How low can the lattice energy of rigid-ion CaWO₄ be, over all crystal structures?

Ions are modelled as classical hard spheres with central point charges: Ca²⁺ of radius 1 Å, W⁶⁺ of radius 0.6 Å and O²⁻ of radius 1.4 Å. Two ions that don't overlap have the energy Z_i Z_j/r, with r in Å, so the unit is e²/(4πε₀ Å), about 14.4 eV. The radii only define a model, which needn't reproduce a real compound. Bound E₀, the infimum of the Ewald energy per formula unit over all periodic arrangements with the composition CaWO₄, at any density and with any cell.

Bounds are rounded outwards (lower ones down, upper ones up), and the separate crystals' energies up. Gaps come from the printed bounds, as does the final percentage saved, which is rounded up.

Onsager spreads each charge over its ion's surface. By Newton's theorem no pair energy changes, and the total with the self-energies Z²/(2R) is a nonnegative field energy. So E₀ ≥ −(4/1 + 36/0.6 + 16/1.4)/2 ≈ −(4 + 60 + 11.4286)/2 ≥ −37.8. Shells of like sign may overlap, since that only lowers their repulsion. So the cations' shells can grow by δ if the anions' shrink by δ. The best δ solves 4/(1 + δ)² + 36/(0.6 + δ)² = 16/(1.4 − δ)², and δ = 0.61 gives E₀ ≥ −(4/1.61 + 36/1.21 + 16/0.79)/2 ≈ −(2.4845 + 29.7521 + 20.2532)/2 ≥ −26.25.

The contact distances are Ca–Ca 2, Ca–W 1.6, Ca–O 2.4, W–W 1.2, W–O 2, O–O 2.8, and the radius ratios are 0.71 and 0.43. Each structure type (or its antitype) below has its free parameters tuned within a range and is shrunk until ions touch. Only the nearest shells are listed.
type | O around Ca | O around W | touching, to 0.5% | volume (Å³) | E, at most
TlAlF₄ (c/a = 1.72) | 8 at 3.17, 8 at 3.98 | 6 at 2.00, 16 at 4.47 | W–O | 110 | −20.200
zircon (c/a = 0.93) | 4 at 2.41, 4 at 3.17 | 4 at 2.00, 4 at 3.68 | Ca–O, W–O | 117 | −18.837
The first is P4/mmm with a = 4.000 and c/a = 1.72, Ca at (1/2, 1/2, 1/2), W at (0, 0, 0), O at (0, 1/2, 0) and (0, 0, 0.291). Separate crystals, CaO (rock salt type, −2.9126) + WO₃ (ReO₃ type, −17.9079), give −20.820, which is lower.
The TlAlF₄ type lies 6.05 above the better smearing bound. No shells overlap in it, so all of that is field energy.

More generally, replace each pair energy by a smooth h_ij(r) that is no larger beyond contact. If the matrix of Fourier transforms ĥ_ij(k) is positive semidefinite, the sum of h over all pairs and self-pairs is a sum of squares over k, so E₀ ≥ −[h_CaCa(0) + h_WW(0) + 4h_OO(0)]/2. A semidefinite program takes h_ij as a Gaussian-smoothed pair energy plus a polynomial in r² times a Gaussian, and interval arithmetic verifies it. Its dual is the relaxed optimum, a set of neighbour shells (uncertified, and counted only above 0.02 neighbours) that no crystal need have. Gaps are relative to the best lattice energy found.
method | O touching Ca | O touching W | h_CaCa(0), h_WW(0), h_OO(0) | lower bound | gap | seconds (per Gaussian width)
ionic radii | – | – | 4.000, 60.000, 2.857 | −37.8 | 82% | –
shifted radii | – | – | 2.484, 29.752, 5.063 | −26.25 | 26% | –
degree 3 | 1.87 | 8.85 | 1.939, 21.644, 5.234 | −22.26 | 6.9% | 0.3
degree 7 | 2.46 | 8.13 | 1.9485, 21.7526, 4.9777 | −21.806 | 4.7% | 0.6
degree 15 | 2.56 | 8.01 | 1.944, 21.733, 4.962 | −21.763 | 4.5% | 1.5
degree 23 | 2.56 | 8.01 | 1.944, 21.733, 4.961 | −21.761 | 4.5% | 2.7
So −21.761 ≤ E₀ ≤ −20.820.

nearest shells | relaxed optimum | TlAlF₄ type
Ca around Ca | 2.57 at 5.43, 0.032 at 6.74 | 4 at 4.00, 4 at 5.66
W around Ca | 3.12 at 4.09, 3.1 at 6.34 | 8 at 4.45, 16 at 7.20
O around Ca | 2.56 at 2.40, 7.13 at 4.29 | 8 at 3.17, 8 at 3.98
W around W | 9.81 at 3.70, 3.6 at 4.53 | 4 at 4.00, 4 at 5.66
O around W | 8.01 at 2.00, 26.3 at 3.88 | 6 at 2.00, 16 at 4.47
O around O | 12.2 at 2.80, 12.2 at 4.21 | 6 at 2.83, 0.5 at 2.88
Without the hard cores between like charges, the bound falls to −23.55, and the optimum has O–O pairs at 2.10.

So forming CaWO₄ from the separate crystals above can save at most 4.6% of their lattice energy.